Two electrons in FH₃¹⁰⁺, with neighbouring nuclei 0.4 bohr apart

Nuclei of charges 9, 1, 1 and 1 are fixed at the corners of a regular tetrahedron of edge 0.4 bohr. In atomic units and in the continuum, an electron has h = −∇²/2 − Σ Zₖ/rₖ. Bound the lowest level E of H = h₁ + h₂ + 1/r₁₂.

Final and intermediate bounds are rounded outwards (lower ones down, upper ones up). Gaps come from the printed bounds.

1. The united atom. Sharing the kinetic energy and the repulsion as 3/4, 1/12, 1/12, 1/12 makes H an average of ions of charge 12. Their bare ground state has ⟨r₁₂⟩ = 35/192, so Bazley's projection gives E ≥ −144 + min(192/35, 54) = −4848/35 ≥ −138.52.

2. The two lowest levels e₁ and e₂ of h. With K = (κ² − ∇²)/2, each 1/rₖ is K/κ on e^(−κrₖ) and at most K/(2κ) on its K-orthogonal complement (Coulomb Sturmians). In K's inner product their normalized overlap is S = (1 + κd)e^(−κd) at distance d. So h's nth level is at least −κ²/2 if Σ Zₖ + λₙ ≤ 2κ, where λₙ is the nth largest eigenvalue of SₖₗZₗ.
At κ = 10.6, S is at most 0.0755 (d = 0.4), and λ₁ is at most the largest row sum with the weights 1, 0.086, 0.086, 0.086:
nucleus 1: 9 + 0.258·0.0755 ≤ 9.020
nuclei 2, 3 and 4: 1 + (9.172·0.0755)/0.086 ≤ 9.053
As 12 + 9.053 ≤ 2·10.6, e₁ ≥ −10.6²/2 = −56.18.
At κ = 6.75, S, rounded up by less than 0.001, is 0.249, and by interlacing λ₂ is at most the largest absolute row sum after removing nucleus 1:
nuclei 2, 3 and 4: 1 + 2·0.249 = 1.498
As 12 + 1.498 ≤ 2·6.75, e₂ ≥ −22.79. Without repulsion, E ≥ −2·56.18 = −112.36.

3. Projecting on the unknown orbital. With Δ = e₂ − e₁, the dipole sum rule limits each coordinate's variance in h's ground state to 1/(2Δ), so ⟨r₁₂⟩ ≤ √(3/Δ) for two electrons in it. Bazley's bound 2e₁ + min(√(Δ/3), Δ) rises with both levels, so their lower bounds may stand in.
E ≥ −2·56.18 + min(√(33.39/3), 33.39) ≥ −109.03.

4. A trial state. Put both electrons in e^(−s) at nucleus 1, with s = 8.7r. Its kinetic energy is (1/2)·8.7², its self-repulsion is (5/8)·8.7, and its potential is 8.7·v(s), with v = 1/s − (1/s + 1)e^(−2s).
Charge 9 at the centre: v = 1.
Charge 3 at distance 0.4: s = 3.48 and v ≥ 0.28613.
So E ≤ 8.7² − 17.4·(9 + 3·0.28613) + (5/8)·8.7 ≤ −90.40.

Result: −109.03 ≤ E ≤ −90.40. Relative to the trial state's total binding, 90.40, the gaps are 53.2% (united atom), 24.3% (no repulsion) and 20.6% (sum rule). A Gaussian basis gives e₁ ≈ −48.05 and e₂ ≈ −18.28 (uncertified), with which step 3 would give −92.95. Every triplet lies above −56.18 − 22.79 = −78.97, so at least 11.43 above E.

Second case. Nuclei of charges 9, 1, 1 and 1 are fixed at the corners of a regular tetrahedron of edge 1.1 bohr.

1. The united atom. As in the last case.

2. The two lowest levels e₁ and e₂ of h.
At κ = 10.6, S is at most 0.0002 (d = 1.1), and λ₁ is at most the largest row sum with the weights 1, 0.01, 0.01, 0.01:
nucleus 1: 9 + 0.03·0.0002 ≤ 9.001
nuclei 2, 3 and 4: 1 + (9.02·0.0002)/0.01 ≤ 1.181
As 12 + 9.001 ≤ 2·10.6, e₁ ≥ −10.6²/2 = −56.18.
At κ = 6.51, S, rounded up by less than 0.001, is 0.007, and by interlacing λ₂ is at most the largest absolute row sum after removing nucleus 1:
nuclei 2, 3 and 4: 1 + 2·0.007 = 1.014
As 12 + 1.014 ≤ 2·6.51, e₂ ≥ −21.20. Without repulsion, E ≥ −2·56.18 = −112.36.

3. Projecting on the unknown orbital.
E ≥ −2·56.18 + min(√(34.98/3), 34.98) ≥ −108.95.

4. A trial state. Put both electrons in e^(−s) at nucleus 1, with s = 8.7r. Its kinetic energy is (1/2)·8.7², its self-repulsion is (5/8)·8.7, and its potential is 8.7·v(s), with v = 1/s − (1/s + 1)e^(−2s).
Charge 9 at the centre: v = 1.
Charge 3 at distance 1.1: s = 9.57 and v ≥ 0.10449.
So E ≤ 8.7² − 17.4·(9 + 3·0.10449) + (5/8)·8.7 ≤ −80.92.

Result: −108.95 ≤ E ≤ −80.92. Relative to the trial state's total binding, 80.92, the gaps are 71.2% (united atom), 38.9% (no repulsion) and 34.6% (sum rule). A Gaussian basis gives e₁ ≈ −43.23 and e₂ ≈ −13.67 (uncertified), with which step 3 would give −83.32. Every triplet lies above −56.18 − 21.20 = −77.38, so at least 3.54 above E.

Third case. Nuclei of charges 9, 1, 1 and 1 are fixed at the corners of a regular tetrahedron of edge 2 bohr.

1. The united atom. As in the last case.

2. The two lowest levels e₁ and e₂ of h.
At κ = 10.6, S is at most 0.0001 (d = 2), and λ₁ is at most the largest row sum with the weights 1, 0.01, 0.01, 0.01:
nucleus 1: 9 + 0.03·0.0001 ≤ 9.001
nuclei 2, 3 and 4: 1 + (9.02·0.0001)/0.01 ≤ 1.091
As 12 + 9.001 ≤ 2·10.6, e₁ ≥ −10.6²/2 = −56.18.
At κ = 6.51, S, rounded up by less than 0.001, is 0.001, and by interlacing λ₂ is at most the largest absolute row sum after removing nucleus 1:
nuclei 2, 3 and 4: 1 + 2·0.001 = 1.002
As 12 + 1.002 ≤ 2·6.51, e₂ ≥ −21.20. Without repulsion, E ≥ −2·56.18 = −112.36.

3. Projecting on the unknown orbital. As in the last case.

4. A trial state. Put both electrons in e^(−s) at nucleus 1, with s = 8.7r. Its kinetic energy is (1/2)·8.7², its self-repulsion is (5/8)·8.7, and its potential is 8.7·v(s), with v = 1/s − (1/s + 1)e^(−2s).
Charge 9 at the centre: v = 1.
Charge 3 at distance 2: s = 17.4 and v ≥ 0.057471.
So E ≤ 8.7² − 17.4·(9 + 3·0.057471) + (5/8)·8.7 ≤ −78.47.

Result: −108.95 ≤ E ≤ −78.47. Relative to the trial state's total binding, 78.47, the gaps are 76.5% (united atom), 43.2% (no repulsion) and 38.8% (sum rule). A Gaussian basis gives e₁ ≈ −42.00 and e₂ ≈ −11.85 (uncertified), with which step 3 would give −80.83. Every triplet lies above −56.18 − 21.20 = −77.38, so at least 1.09 above E.